Closed-form bounds for octadecanonaene in the Hubbard model

The molecule is C₁₈H₂₀, with the SMILES C=CC=CC=CC=CC=CC=CC=CC=CC=C. Its 18 carbons, numbered in that order, have one π orbital each, and the 17 bonds are 1–2–…–18. The Hamiltonian is H = −t Σ hᵢⱼ + U Σ nᵢ↑nᵢ↓, where hᵢⱼ = Σσ (c†ᵢσ cⱼσ + h.c.) hops along a bond. Here t = 1 and U = 2, so energies are in units of t.

We bracket E₀, the lowest energy of this finite lattice model with 18 π electrons, from the bond graph and its spectrum. Working figures are rounded, while bounds come from interval arithmetic.

Bounds are rounded outwards (lower ones down, upper ones up), and working figures to the nearest. Gaps and percentages come from the printed bounds.

The graph is bipartite, with the nine atoms 1, 3, 5, 7, 9, 11, 13, 15 and 17 on one sublattice and nine on the other, so by Lieb's theorem the ground state has spin 0. Its adjacency matrix A has no zero eigenvalues, and the eigenvalues are ±x, where y = x² solves y⁹ − 17y⁸ + 120y⁷ − 455y⁶ + 1001y⁵ − 1287y⁴ + 924y³ − 330y² + 45y − 1 = 0. So x = 1.9727, 1.8916, 1.7589, 1.5783, 1.3546, 1.0939, 0.8034, 0.4910 and 0.1652. Dropping the repulsion gives E₀ ≥ −2Σx ≥ −22.220.

Langer and Mattis's bound splits H − 9 by spin, into two copies of Tσ + 0.5Σsᵢ(nᵢσ − ½), where Tσ is one spin's hopping and sᵢ = 2nᵢ,−σ − 1 = ±1 is conserved. With s the diagonal matrix of those signs, each is at least −½tr√(A² + 0.25 − 0.5(As + sA)). Changing sign on one sublattice reverses only the last term, so by concavity it can be dropped:
E₀ ≥ 9 − tr√(A² + 0.25) ≈ 9 − 2(2.0351 + 1.9566 + 1.8286 + 1.6556 + 1.4439 + 1.2028 + 0.9463 + 0.7008 + 0.5266) = −15.5926, and the certified bound is E₀ ≥ −15.593.

Counting closed walks avoids the eigenvalues. From tr A² = 34, Jensen's inequality gives E₀ ≥ 9 − 18√(17/9 + 0.25) ≥ −17.325. The graph has 17 bonds, 16 two-bond paths and 15 three-bond paths, so tr A⁴ = 2×17 + 4×16 = 98 and tr A⁶ = 2×17 + 12×16 + 6×15 = 316. The Gauss rule with these moments of y = x² has nodes at the roots of 8y² − 31y + 15, 0.567 and 3.308, with weights 9.319 and 8.681. It can only overestimate √(y + 0.25), whose fourth derivative is negative, so E₀ ≥ −15.798, which recovers 88% of the 1.732 that Jensen lost.

For upper bounds, let the two spins fill the negative levels of −A with opposite staggered potentials ±Δ. At Δ = 0.4, with ω = √(x² + Δ²), each eigenvalue ±x contributes −x²/ω to the hopping energy and Δ/ω to the total staggered moment.

x | eigenvalues | ω | x²/ω | Δ/ω
1.9727 | 2 | 2.0128 | 1.9334 | 0.1987
1.8916 | 2 | 1.9334 | 1.8507 | 0.2069
1.7589 | 2 | 1.8038 | 1.7151 | 0.2218
1.5783 | 2 | 1.6282 | 1.5299 | 0.2457
1.3546 | 2 | 1.4124 | 1.2992 | 0.2832
1.0939 | 2 | 1.1647 | 1.0274 | 0.3434
0.8034 | 2 | 0.8975 | 0.7192 | 0.4457
0.4910 | 2 | 0.6333 | 0.3807 | 0.6316
0.1652 | 2 | 0.4328 | 0.0631 | 0.9242

The hopping energy is −21.0374, and the moment per atom is m = 0.38902. Each atom's double occupancy is (1 − mᵢ²)/4, and uneven moments only lower the total, so this spin-density wave's repulsion is at most 9(1 − m²) ≈ 7.6380, and E₀ ≤ −13.399. A self-consistent unrestricted determinant reaches −13.430, with |n↑ − n↓| = 0.54 (1, 18), 0.40 (3, 16), 0.36 (5, 14), 0.35 (7, 12), 0.34 (4, 6, 8, 9, 10, 11, 13, 15) and 0.31 (2, 17) on the atoms in brackets.

The free determinant Φ can also be mixed with Σ(nᵢ↑ − ½)(nᵢ↓ − ½)Φ. Φ's bond orders pᵢⱼ = (sign A)ᵢⱼ are 0.852 (1–2), 0.506 (2–3), 0.734 (3–4), 0.560 (4–5), 0.704 (5–6), 0.578 (6–7), 0.693 (7–8), 0.584 (8–9) and 0.690 (9–10) up to symmetry. Before rounding, they have Σp⁴ = 3.681 over all pairs and Σp³ = 5.111 over bonds. By Wick's theorem the new state has norm² v = (18 + 2×3.681)/16 = 1.585, and lies (22.219 + 2×5.111)/(4v) = 5.117 above Φ. This two-state mixture has about −13.219 + 2.5585 − √(2.5585² + 4v), and gives E₀ ≤ −14.250.

With the two-state mixture, −15.593 ≤ E₀ ≤ −14.250, a gap of 9.4% of that state's binding energy from separate atoms. Redoing the closed-form constructions at other U, with Δ retuned (to 0, the free determinant, for U ≤ 1), gives:

U | E₀ ≥ | ≤ spin-density wave | ≤ two-state mixture | gap to the best of these
0.5 | −20.165 | −19.969 | −20.045 | 0.60%
1 | −18.426 | −17.719 | −18.012 | 2.3%
4 | −11.639 | −7.982 | −7.309 | 46%
8 | −7.380 | −4.184 | 5.947 | 76%
16 | −4.076 | −2.116 | 32.033 | 93%